Do the charges −1, −1.1 and 3/2 bind at masses 1, 0.9 and ∞?

In the 3D continuum (ħ = 1), three particles with masses 1, 0.9 and ∞ and charges −1, −1.1 and 3/2 have
H = p₁²/2 + 5p₂²/9 + 1.1/r₁₂ − 3/(2r₁₃) − 1.65/r₂₃.
E is the bottom of the spectrum, with particle 3 fixed.

Final and intermediate bounds are rounded outwards (lower ones down, upper ones up), with their coefficients rounded in the safe direction. Percentages come from the printed numbers.

1. The threshold. The atom 13 has reduced mass 1 and energy −9/8 and the atom 23 has reduced mass 0.9 and energy −1.225125, so binding means E < −1.225125. Far away, particle 1 feels −0.4/r, which guarantees some binding but not how much.

2. One exponential. Any state's mean energy bounds E from above. Put r₁₂ = x + y, r₁₃ = x + z, r₂₃ = y + z, with volume r₁₂r₁₃r₂₃ dx dy dz. For the weight exp(−αx − βy − γz), let Π = αβγ. In units of 1/Π³, the overlap (the integral of 1) is 2(α + β + γ)(αβ + αγ + βγ) − 4Π, and the integral of 1/r₁₂ is 2α²β² + (α + β + γ)Π. By parts, ψ = e^(−F) has ⟨p²⟩ = ⟨∇²F⟩/2. Between two exponentials with exponents a, b and a′, b′ at a particle, its p² gives (a + b)(a′ + b′) − (ab′ + a′b)(1 − cos θ), with θ the angle there, and the integral of 1 − cos θ₁ is 4α²(β + γ). Take ψ = exp(r₁₂/2 − 5r₁₃/2 − 5r₂₃/2).
ψ² has (α, β, γ) = (4, 4, 10), Π = 160 and overlap 2·18·96 − 4·160 = 2816. 1/r₁₂ gives 2·16² + 2880 = 3392, 1/r₁₃ gives 2·40² + 2880 = 6080 and 1/r₂₃ gives 2·40² + 2880 = 6080.
Then p₁² gives −(1/2)·3392 + (5/2)·6080 = 13504 and p₂² gives −(1/2)·3392 + (5/2)·6080 = 13504. The kinetic energy is (1/2)·13504 + (5/9)·13504 = 128288/9 and the net attraction is −1.1·3392 + (3/2)·6080 + 1.65·6080 = 15420.8.
Multiplying the exponents by λ gives ⟨H⟩ ≤ 5.06187λ² − 5.47613λ. At λ ≈ 0.5409, E ≤ −5.47613²/(4·5.06187) ≤ −1.4810. That is 20.9% below −1.225125.

3. Two exponentials. Take ψ = φ + 0.9χ, with φ = exp(r₁₂ − 5r₁₃ − 8r₂₃) and χ = exp(r₁₂ − 8r₁₃ − 5r₂₃).
φ² has (α, β, γ) = (8, 14, 26), Π = 2912 and overlap 2·48·684 − 4·2912 = 54016. 1/r₁₂ gives 2·112² + 139776 = 164864, 1/r₁₃ gives 2·208² + 139776 = 226304 and 1/r₂₃ gives 2·364² + 139776 = 404768.
Then p₁² gives −164864 + 5·226304 = 966656 and p₂² gives −164864 + 8·404768 = 3073280. The kinetic energy is (1/2)·966656 + (5/9)·3073280 = 19716352/9 and the net attraction is −1.1·164864 + (3/2)·226304 + 1.65·404768 = 825972.8.
φχ has (α, β, γ) = (11, 11, 26), Π = 3146 and overlap 2·48·693 − 4·3146 = 53944. 1/r₁₂ gives 2·121² + 151008 = 180290, 1/r₁₃ gives 2·286² + 151008 = 314600 and 1/r₂₃ gives 2·286² + 151008 = 314600. The three 1 − cos θ give 17908, 17908 and 59488.
Then p₁² gives 28·53944 + 13·17908 = 1743236 and p₂² gives 28·53944 + 13·17908 = 1743236. The kinetic energy is (1/2)·1743236 + (5/9)·1743236 = 16560742/9 and the net attraction is −1.1·180290 + (3/2)·314600 + 1.65·314600 = 792671.
χ² has (α, β, γ) = (14, 8, 26), Π = 2912 and overlap 2·48·684 − 4·2912 = 54016. 1/r₁₂ gives 2·112² + 139776 = 164864, 1/r₁₃ gives 2·364² + 139776 = 404768 and 1/r₂₃ gives 2·208² + 139776 = 226304.
Then p₁² gives −164864 + 8·404768 = 3073280 and p₂² gives −164864 + 5·226304 = 966656. The kinetic energy is (1/2)·3073280 + (5/9)·966656 = 18663040/9 and the net attraction is −1.1·164864 + (3/2)·404768 + 1.65·226304 = 799203.2.
Relative to φ², the other two have the weights 1.8·(112/121)³ ≈ 1.427481 and 0.81·1³ = 0.81. The sums are about 174773 for the norm, 6497060 for the kinetic energy and 2604850 for the attraction.
Multiplying the exponents by λ gives ⟨H⟩ ≤ 37.1743λ² − 14.9041λ. At λ ≈ 0.2005, E ≤ −14.9041²/(4·37.1743) ≤ −1.4938.

4. Bazley's lower bound. Without 1.1/r₁₂ the ground state is exp(−3r₁₃/2 − 1.485r₂₃), at −9/8 − 1.225125 = −2.350125, and the next level is 27/32 higher. The bare ground state has ⟨r₁₂⟩ = 3/3 + 3/2.97 − (3·(3/2)² + 7·(3/2)·1.485 + 3·1.485²)/(2·2.985³) ≤ 1.466, so by Cauchy–Schwarz 1.1/r₁₂ is at least 1.1/1.466 times its projector. That lifts this one state and leaves the next level where it is.
E ≥ −2.350125 + min(1.1/1.466, 27/32) ≥ −1.5998.

Result: −1.5998 ≤ E ≤ −1.4938. The system is bound by at least 1.4938 − 1.225125 ≥ 0.2686, or about 21.9% of the atom's binding energy. A large basis gives −1.4995 (uncertified), so the proof finds about 98% of the binding.
Step 3's state has ⟨1/r₁₂⟩ ≤ 0.638, ⟨1/r₁₃⟩ ≈ 1.15 and ⟨1/r₂₃⟩ ≈ 1.19. So it stays below −1.225125 while the coefficient of 1/r₁₂ is under 1.1 + 0.2686/0.638 ≥ 1.52.

Second case. Three particles with masses 1, 0.9 and ∞ and charges −1, −1.2 and 3/2 have
H = p₁²/2 + 5p₂²/9 + 1.2/r₁₂ − 3/(2r₁₃) − 1.8/r₂₃.

1. The threshold. The atom 13 has reduced mass 1 and energy −9/8 and the atom 23 has reduced mass 0.9 and energy −1.458, so binding means E < −1.458. Far away, particle 1 feels −0.3/r, which guarantees some binding but not how much.

2. One exponential. Take ψ = exp(r₁₂/2 − 5r₁₃/2 − 3r₂₃).
ψ² has (α, β, γ) = (4, 5, 11), Π = 220 and overlap 2·20·119 − 4·220 = 3880. 1/r₁₂ gives 2·20² + 4400 = 5200, 1/r₁₃ gives 2·44² + 4400 = 8272 and 1/r₂₃ gives 2·55² + 4400 = 10450.
Then p₁² gives −(1/2)·5200 + (5/2)·8272 = 18080 and p₂² gives −(1/2)·5200 + 3·10450 = 28750. The kinetic energy is (1/2)·18080 + (5/9)·28750 = 225110/9 and the net attraction is −1.2·5200 + (3/2)·8272 + 1.8·10450 = 24978.
Multiplying the exponents by λ gives ⟨H⟩ ≤ 6.44645λ² − 6.43762λ. At λ ≈ 0.4993, E ≤ −6.43762²/(4·6.44645) ≤ −1.6072. That is 10.2% below −1.458.

3. Two exponentials. Take ψ = φ + 0.9χ, with φ = exp(r₁₂ − 4r₁₃ − 8r₂₃) and χ = exp(r₁₂ − 8r₁₃ − 5r₂₃).
φ² has (α, β, γ) = (6, 14, 24), Π = 2016 and overlap 2·44·564 − 4·2016 = 41568. 1/r₁₂ gives 2·84² + 88704 = 102816, 1/r₁₃ gives 2·144² + 88704 = 130176 and 1/r₂₃ gives 2·336² + 88704 = 314496.
Then p₁² gives −102816 + 4·130176 = 417888 and p₂² gives −102816 + 8·314496 = 2413152. The kinetic energy is (1/2)·417888 + (5/9)·2413152 = 1549584 and the net attraction is −1.2·102816 + (3/2)·130176 + 1.8·314496 = 637977.6.
φχ has (α, β, γ) = (10, 11, 25), Π = 2750 and overlap 2·46·635 − 4·2750 = 47420. 1/r₁₂ gives 2·110² + 126500 = 150700, 1/r₁₃ gives 2·250² + 126500 = 251500 and 1/r₂₃ gives 2·275² + 126500 = 277750. The three 1 − cos θ give 14400, 16940 and 52500.
Then p₁² gives 21·47420 + 12·14400 = 1168620 and p₂² gives 28·47420 + 13·16940 = 1547980. The kinetic energy is (1/2)·1168620 + (5/9)·1547980 = 12998690/9 and the net attraction is −1.2·150700 + (3/2)·251500 + 1.8·277750 = 696360.
χ² has (α, β, γ) = (14, 8, 26), Π = 2912 and overlap 2·48·684 − 4·2912 = 54016. 1/r₁₂ gives 2·112² + 139776 = 164864, 1/r₁₃ gives 2·364² + 139776 = 404768 and 1/r₂₃ gives 2·208² + 139776 = 226304.
Then p₁² gives −164864 + 8·404768 = 3073280 and p₂² gives −164864 + 5·226304 = 966656. The kinetic energy is (1/2)·3073280 + (5/9)·966656 = 18663040/9 and the net attraction is −1.2·164864 + (3/2)·404768 + 1.8·226304 = 816662.4.
Relative to φ², the other two have the weights 1.8·(1008/1375)³ ≈ 0.70916290 and 0.81·(9/13)³ ≈ 0.26877105. The sums are about 89714.44 for the norm, 3131170 for the kinetic energy and 1351305 for the attraction.
Multiplying the exponents by λ gives ⟨H⟩ ≤ 34.9016λ² − 15.0622λ. At λ ≈ 0.2158, E ≤ −15.0622²/(4·34.9016) ≤ −1.6250.

4. Bazley's lower bound. Without 1.2/r₁₂ the ground state is exp(−3r₁₃/2 − 1.62r₂₃), at −9/8 − 1.458 = −2.583, and the next level is 27/32 higher. The bare ground state has ⟨r₁₂⟩ = 3/3 + 3/3.24 − (3·(3/2)² + 7·(3/2)·1.62 + 3·1.62²)/(2·3.12³) ≤ 1.406, so by Cauchy–Schwarz 1.2/r₁₂ is at least 1.2/1.406 times its projector.
E ≥ −2.583 + min(1.2/1.406, 27/32) ≥ −1.7393.

Result: −1.7393 ≤ E ≤ −1.6250. The system is bound by at least 1.6250 − 1.458 = 0.167, or about 11.5% of the atom's binding energy. A large basis gives −1.6313 (uncertified), so the proof finds about 96% of the binding.
Step 3's state has ⟨1/r₁₂⟩ ≤ 0.611, ⟨1/r₁₃⟩ ≈ 1.00 and ⟨1/r₂₃⟩ ≈ 1.38. So it stays below −1.458 while the coefficient of 1/r₁₂ is under 1.2 + 0.167/0.611 ≥ 1.47.